Quantum Max Cut on a graph with 7 vertices and 10 edges

On 7 qubits, hᵢⱼ = (1 − SWAPᵢⱼ)/2 projects on a singlet. Bound the top eigenvalue λ of Σ hᵢⱼ over the 10 edges 1–2, 1–3, 2–3, 2–7, 3–4, 3–6, 4–5, 5–6, 5–7, 6–7.

Bounds are rounded outwards (lower ones down, upper ones up). Percentages come from the printed bounds, and the share of λ that the matching achieves is rounded down.

Any state's score bounds λ from below. A maximum cut, {1,4,6,7} | {2,3,5}, misses 2–3, 6–7, and scores 8/2 as a product state. Singlets on the matching 2–7, 3–6, 4–5 leave 1/4 on the other edges, and score 3 + 7/4 = 4.75.

From above, a star of d edges has Σh ≤ (d+1)/2, so the positive parts of 2⟨h⟩ − 1 form a fractional matching. Its dual, yᵢ + yⱼ ≥ 1 with y = 1/2 on every vertex, gives λ ≤ (10 + 3.5)/2 = 6.75.

Squares of Hermitian operators are nonnegative, and expand by h² = h and {hᵢⱼ, hᵢₖ} = (hᵢⱼ + hᵢₖ − hⱼₖ)/2.
  (4 − 2h₁₂ − h₂₃ − 3h₂₇)² = 16 − 8h₁₂ − 4.5h₂₃ − 10.5h₂₇ − h₁₃ − 3h₁₇ − 1.5h₃₇, weight 23
  (5 − 2(h₁₃ + h₃₄) − h₂₃ − 3h₃₆)² = 25 − 10(h₁₃ + h₃₄) − 5.5h₂₃ − 13.5h₃₆ − (h₁₂ + h₂₄) − 2h₁₄ − 3(h₁₆ + h₄₆) − 1.5h₂₆, weight 18
  (4 − 2h₃₄ − 3h₄₅)² = 16 − 9h₃₄ − 12h₄₅ − 3h₃₅, weight 15
  (7 − 5h₄₅ − 3(h₅₆ + h₅₇))² = 49 − 30h₄₅ − 21(h₅₆ + h₅₇) − 7.5(h₄₆ + h₄₇) − 4.5h₆₇, weight 4
  (5 − 3(h₃₆ + h₆₇) − 2h₅₆)² = 25 − 13.5(h₃₆ + h₆₇) − 10h₅₆ − 3(h₃₅ + h₅₇) − 4.5h₃₇, weight 5
  (5 − 3(h₂₇ + h₆₇) − 2h₅₇)² = 25 − 13.5(h₂₇ + h₆₇) − 10h₅₇ − 3(h₂₅ + h₅₆) − 4.5h₂₆, weight 5
  (3 − 2(h₁₂ + h₁₃ + h₂₃))² = 9 − 6(h₁₂ + h₁₃ + h₂₃), weight 18
  (3 − 2(h₅₆ + h₅₇ + h₆₇))² = 9 − 6(h₅₆ + h₅₇ + h₆₇), weight 27
The weighted sum is ≥ 0, with constant 23×16 + 18×25 + 15×16 + 4×49 + 5×25 + 5×25 + 18×9 + 27×9 = 1909. Dropping non-edges, each coefficient of −h should reach 311:
  1–2: 23×8 + 18×1 + 18×6 = 310, short by 1
  1–3: 23×1 + 18×10 + 18×6 = 311
  2–3: 23×4.5 + 18×5.5 + 18×6 = 310.5, short by 0.5
  2–7: 23×10.5 + 5×13.5 = 309, short by 2
  3–4: 18×10 + 15×9 = 315
  3–6: 18×13.5 + 5×13.5 = 310.5, short by 0.5
  4–5: 15×12 + 4×30 = 300, short by 11
  5–6: 4×21 + 5×10 + 5×3 + 27×6 = 311
  5–7: 4×21 + 5×3 + 5×10 + 27×6 = 311
  6–7: 4×4.5 + 2×5×13.5 + 27×6 = 315
Since h ≤ 1, λ ≤ (1909 + 15)/311 < 6.1865.

Diagonalization certifies 5.68821 ≤ λ ≤ 5.68822. Measured from the lower end, the stars are 19% off and these squares 8.8%. At level k of a hierarchy, a semidefinite program finds the best sum of squares of degree-k polynomials in Paulis or swaps:
  Pauli level 1 (21 moments): λ ≤ 7.6399, 34% off
  swap level 1 (126 moments): λ ≤ 5.7765, 1.6% off
  Pauli level 2 (126 moments): λ ≤ 5.7093, 0.37% off
  swap level 2 (231 moments, 1 s): λ ≤ 5.68822, <0.001% off

Uncertified ⟨h⟩ at swap level 1 (in brackets, the top eigenstate): 0.53 (0.52) on 1–2, 0.47 (0.42) on 1–3, 0.40 (0.40) on 2–3, 0.84 (0.84) on 2–7, 0.61 (0.63) on 3–4, 0.72 (0.74) on 3–6, 0.81 (0.80) on 4–5, 0.58 (0.64) on 5–6, 0.34 (0.31) on 5–7, 0.47 (0.39) on 6–7. The relaxation puts 7.569 on the 21 pairs within {1…7}, where a total spin ≥ 1/2 allows (7 − 1)(7 + 3)/8 = 7.5. That constraint alone gives 5.7657, closing 12% of the gap.

Total spin 7/2 scores 0. For each lower total spin S, the top eigenvalue, and its bound from swap level 1 with ⟨hS²⟩ = S(S+1)⟨h⟩ imposed:
  S = 5/2, irrep [6,1], dimension 7 − 1 = 6: 2.784; bound 2.784
  S = 3/2, irrep [5,2], dimension 21 − 7 = 14: 4.649; bound 4.707
  S = 1/2, irrep [4,3], dimension 35 − 21 = 14: 5.688; bound 5.751
Only S = 1/2 has a bound reaching λ.

By the printed squares alone, the matching achieves 4.75/6.1865 ≥ 76.7% of λ.